Three-spin clusters in a Heisenberg magnet on a trigonal bipyramid

Site i has spin sᵢ and spin vector Sᵢ (ħ = 1). Enclose the lowest eigenvalue E₀ of
  (a) H = S₁·S₂ + S₁·S₃ + 4S₁·S₄ + 4S₁·S₅ + S₂·S₃ + 4S₂·S₄ + 4S₂·S₅ + 4S₃·S₄ + 4S₃·S₅, with all spins 1/2
  (b) H = 4S₁·S₂ + S₁·S₃ + S₁·S₄ + 2S₁·S₅ + 4S₂·S₃ + 4S₂·S₄ + 4S₂·S₅ + 2S₃·S₄ + S₃·S₅, with all spins 1/2
  (c) H = 2S₁·S₂ + 2S₁·S₃ + S₁·S₄ + S₁·S₅ + 2S₂·S₃ + S₂·S₄ + S₂·S₅ + S₃·S₄ + S₃·S₅, with all spins 1/2

(a) Giving each term its own lowest eigenvalue, E₀ ≥ −81/4. On the doublets of three spins ½, the swaps 2Sᵢ·Sⱼ + ½ act as reflections in mirrors 60° apart. So a cluster with couplings u, v, w has the levels −(u + v + w)/4 ± R/2, with R² = u² + v² + w² − uv − uw − vw, and a quartet at (u + v + w)/4. Split H into these parts:
  (1/2)S₁·S₂ + (1/2)S₁·S₄ + (1/2)S₂·S₄ has R² = 1/4 + 1/4 + 1/4 − 1/4 − 1/4 − 1/4 = 0, minimum −3/8
  (1/2)S₁·S₂ + (1/2)S₁·S₅ + (1/2)S₂·S₅ has R² = 0, minimum −3/8
  S₁·S₃ + (7/2)S₁·S₄ + (7/2)S₃·S₄ has R² = 1 + 49/4 + 49/4 − 7/2 − 7/2 − 49/4 = 25/4, minimum −13/4
  (7/2)S₁·S₅ + (7/2)S₃·S₅ has R² = 49/4 + 49/4 − 49/4 = 49/4, minimum −7/2
  (1/2)S₂·S₃ + (1/2)S₂·S₄ + (1/2)S₃·S₄ has R² = 0, minimum −3/8
  (1/2)S₂·S₃ + (1/2)S₂·S₅ + (1/2)S₃·S₅ has R² = 0, minimum −3/8
  3S₂·S₄ + 3S₂·S₅ has R² = 9 + 9 − 9 = 9, minimum −3
The shared terms add up: 1/2 + 1/2 = 1 for S₁·S₂, S₂·S₃; 1/2 + 7/2 = 4 for S₁·S₄, S₁·S₅; 1/2 + 1/2 + 3 = 4 for S₂·S₄, S₂·S₅; 7/2 + 1/2 = 4 for S₃·S₄, S₃·S₅. So E₀ ≥ −45/4 = −11.25.

For an upper bound, take the state with
  S₄ + S₅ (spin 1) and S₁ + S₂ + S₃ (spin 3/2) coupled to spin 1/2 up, with scalar product −5/2 and ⟨S₁ᶻ⟩ = ⟨S₂ᶻ⟩ = ⟨S₃ᶻ⟩ = 5/18, ⟨S₄ᶻ⟩ = ⟨S₅ᶻ⟩ = −1/6
In a group of sites at its largest spin p, Sᵢ acts as sᵢ/p times the group's spin, and an inner bond gives sᵢsⱼ. The moments follow from a rule: if spins p and q are coupled to total spin S with Sᶻ = S, the first has the mean z component [S(S+1) + p(p+1) − q(q+1)]/(2S + 2). This gives ⟨H⟩ = 1/4 + 1/4 + 4·(−5/12) + 4·(−5/12) + 1/4 + 4·(−5/12) + 4·(−5/12) + 4·(−5/12) + 4·(−5/12) = −37/4 = −9.25.

Hence −11.25 ≤ E₀ ≤ −9.25, a gap of 22% of the trial energy's depth below the spectrum's mean (at 0). Numerically (uncertified) E₀ ≈ −9.2500, so the lower bound has all of the slack.

(b) Term by term, E₀ ≥ −69/4. Split H into these parts:
  S₁·S₂ + S₁·S₃ + S₂·S₃ has R² = 1 + 1 + 1 − 1 − 1 − 1 = 0, minimum −3/4
  S₁·S₂ + S₁·S₄ + S₂·S₄ has R² = 0, minimum −3/4
  2S₁·S₂ + 2S₁·S₅ + 2S₂·S₅ has R² = 4 + 4 + 4 − 4 − 4 − 4 = 0, minimum −3/2
  2S₂·S₃ + 2S₂·S₄ + 2S₃·S₄ has R² = 0, minimum −3/2
  S₂·S₃ + S₂·S₅ + S₃·S₅ has R² = 0, minimum −3/4
  S₂·S₄ + S₂·S₅ has R² = 1 + 1 − 1 = 1, minimum −1
Here 1 + 1 + 2 = 4 for S₁·S₂; 1 + 2 + 1 = 4 for S₂·S₃, S₂·S₄; 2 + 1 + 1 = 4 for S₂·S₅. So E₀ ≥ −25/4 = −6.25.

For an upper bound, take a − b, where a = (1,2)(3,4), b = (1,5)(2,4) are products of singlets (↑↓ − ↓↑)/√2, with the free spin up. Between two of them, Sᵢ·Sⱼ is −3/4 or 3/4 times the overlap if their bonds link i to j in an odd or even number of steps, and otherwise 0. So
  ⟨a|H|a⟩ = (3/4)(−4 − 2) = −9/2
  ⟨a|b⟩ = 1/4, ⟨a|H|b⟩ = (3/16)(−4 − 1 + 1 − 2 + 4 − 4 + 4 − 2 + 1) = −9/16
  ⟨b|H|b⟩ = (3/4)(−2 − 4) = −9/2
and ⟨H⟩ = [−9/2 − 2·(−9/16) − 9/2]/[1 − 2·(1/4) + 1] = −21/4 = −5.25.

Hence −6.25 ≤ E₀ ≤ −5.25, a gap of 19% of the trial energy's depth below the spectrum's mean (at 0). Numerically E₀ ≈ −5.2500, so the lower bound has all of the slack.

(c) Term by term, E₀ ≥ −9. Split H into these parts:
  S₁·S₂ + S₁·S₃ + S₂·S₃ has R² = 0, minimum −3/4
  (1/2)S₁·S₂ + (1/2)S₁·S₄ + (1/2)S₂·S₄ has R² = 1/4 + 1/4 + 1/4 − 1/4 − 1/4 − 1/4 = 0, minimum −3/8
  (1/2)S₁·S₂ + (1/2)S₁·S₅ + (1/2)S₂·S₅ has R² = 0, minimum −3/8
  (1/2)S₁·S₃ + (1/2)S₁·S₄ + (1/2)S₃·S₄ has R² = 0, minimum −3/8
  (1/2)S₁·S₃ + (1/2)S₁·S₅ + (1/2)S₃·S₅ has R² = 0, minimum −3/8
  (1/2)S₂·S₃ + (1/2)S₂·S₄ + (1/2)S₃·S₄ has R² = 0, minimum −3/8
  (1/2)S₂·S₃ + (1/2)S₂·S₅ + (1/2)S₃·S₅ has R² = 0, minimum −3/8
Here 1 + 1/2 + 1/2 = 2 for S₁·S₂, S₁·S₃, S₂·S₃; 1/2 + 1/2 = 1 for S₁·S₄, S₂·S₄, S₁·S₅, S₂·S₅, S₃·S₄, S₃·S₅. So E₀ ≥ −3.

For an upper bound, take the state with
  S₄ + S₅ (spin 1) and S₁ coupled to spin 1/2 up, with scalar product −1 and ⟨S₁ᶻ⟩ = −1/6, ⟨S₄ᶻ⟩ = ⟨S₅ᶻ⟩ = 1/3
  the singlet S₂·S₃ = −3/4
A bond between separate factors of the state gives ⟨Sᵢᶻ⟩⟨Sⱼᶻ⟩. This gives ⟨H⟩ = −1/2 − 1/2 + 2·(−3/4) = −5/2 = −2.5.

Hence −3 ≤ E₀ ≤ −2.5, a gap of 20% of the trial energy's depth below the spectrum's mean (at 0). Numerically E₀ ≈ −2.5000, so the lower bound has all of the slack.